A two-electron quantum dot, between two solvable couplings

Two electrons in ℝ² have H = ½(p₁² + p₂² + r₁² + r₂²) + V in oscillator units, with V = 3/r at distance r. In effective atomic units that is ω = 1/9. E is the lowest level with relative angular momentum 2 (a singlet) and an unexcited centre of mass.

Bounds are rounded outwards (lower ones down, upper ones up), and λ's fraction of the way between the solvable couplings is rounded down. Relative errors come from the printed numbers.

Write the state as f(r) times the free r² exp(−r²/4). On f, H = 4 + K + V, and means ⟨…⟩ have the weight r⁵ exp(−r²/2). Here Krᵏ = k rᵏ − k(k + 4) rᵏ⁻². With V = λ/r and ε = E − 4, f = Σcₖrᵏ needs k(k + 4)cₖ = λcₖ₋₁ + (k − 2 − ε)cₖ₋₂, with c₀ = 1.

To end at degree 1 the series needs ε = 1, and then c₁ = (1/5)λ and c₂ = −1/12 + (1/60)λ². The largest zero of c₂, λ² = 5, λ ≈ 2.23607, gives the nodeless ground state f ≈ 1 + 0.4472r.

To end at degree 2 the series needs ε = 2, and then c₁ = (1/5)λ, c₂ = −1/6 + (1/60)λ² and c₃ = −(11/630)λ + (1/1260)λ³. The largest zero of c₃, λ² = 22, λ ≈ 4.69042, gives likewise f ≈ 1 + 0.9381r + 0.2000r².

ε(λ) is concave, being a minimum of linear functions, and λ = 3 lies at least 0.31125 of the way from 2.23607 to 4.69042, so ε ≥ 1 + 0.31125 ≥ 1.3112. The two exact states, used as trial states, give the tangents 1 + 0.76393 × 0.42642 ≤ 1.3258 and 2 − 1.69042 × 0.39013 ≤ 1.3406, whose slopes are their means of 1/r. The chord can be rescaled. Give the first problem 0.7 of the relative kinetic energy and 0.648 of the trap, and the second the rest. They use 2.23607(0.7³ × 0.648)^¼ + 4.69042(0.3³ × 0.352)^¼ ≈ 2.9998 of λ, so ε ≥ 4√(0.7 × 0.648) + 5√(0.3 × 0.352) − 3 ≥ 1.3188.

At λ = 3 itself, take ε = 1.235, the best from a scan, and stop at degree 2, working with exact coefficients and rounding only for display:
f ≈ 1 + 0.6r + 0.047083r²
(K + V − 1.235)f ≈ 0.0002500r + 0.03602r².
Both are positive, so Barta gives ε ≥ 1.235.
With 1.8 and degree 1:
f ≈ 1 + 0.6r
(K + V − 1.8)f ≈ −0.4800r.
Their signs differ everywhere, so the mean energy is lower and ε ≤ 1.8.

⟨Krᵏ⟩ = 0 and ⟨r⟩ = μ = (15/8)√(π/2) ≈ 2.349964 give ⟨r²⟩ = 6, ⟨r³⟩ = 7μ and ⟨r⁴⟩ = 48. So Barta's unrounded f has ⟨f²⟩ ≈ 7.5808, mean 1.235 + 0.0863626 and variance 0.0007952. The series ends at degree 3 with one change of sign at λ ≈ 2.411, where the second level is therefore at least 3, and it rises with λ, so Temple subtracts 0.0007952/(3 − 1.3213626).

Against the estimate ε ≈ 1.32095210 from 14 powers:
method | ε | relative error
chord | ≥ 1.3112 | 0.74%
rescaled chord | ≥ 1.3188 | 0.16%
series of degree 2 | ≥ 1.235 | 6.5%
Temple | ≥ 1.320888 | 0.0049%
better tangent | ≤ 1.3258 | 0.37%
series of degree 1 | ≤ 1.8 | 36%
mean of Barta's f | ≤ 1.32137 | 0.032%
Hence 5.320888 ≤ E ≤ 5.32137.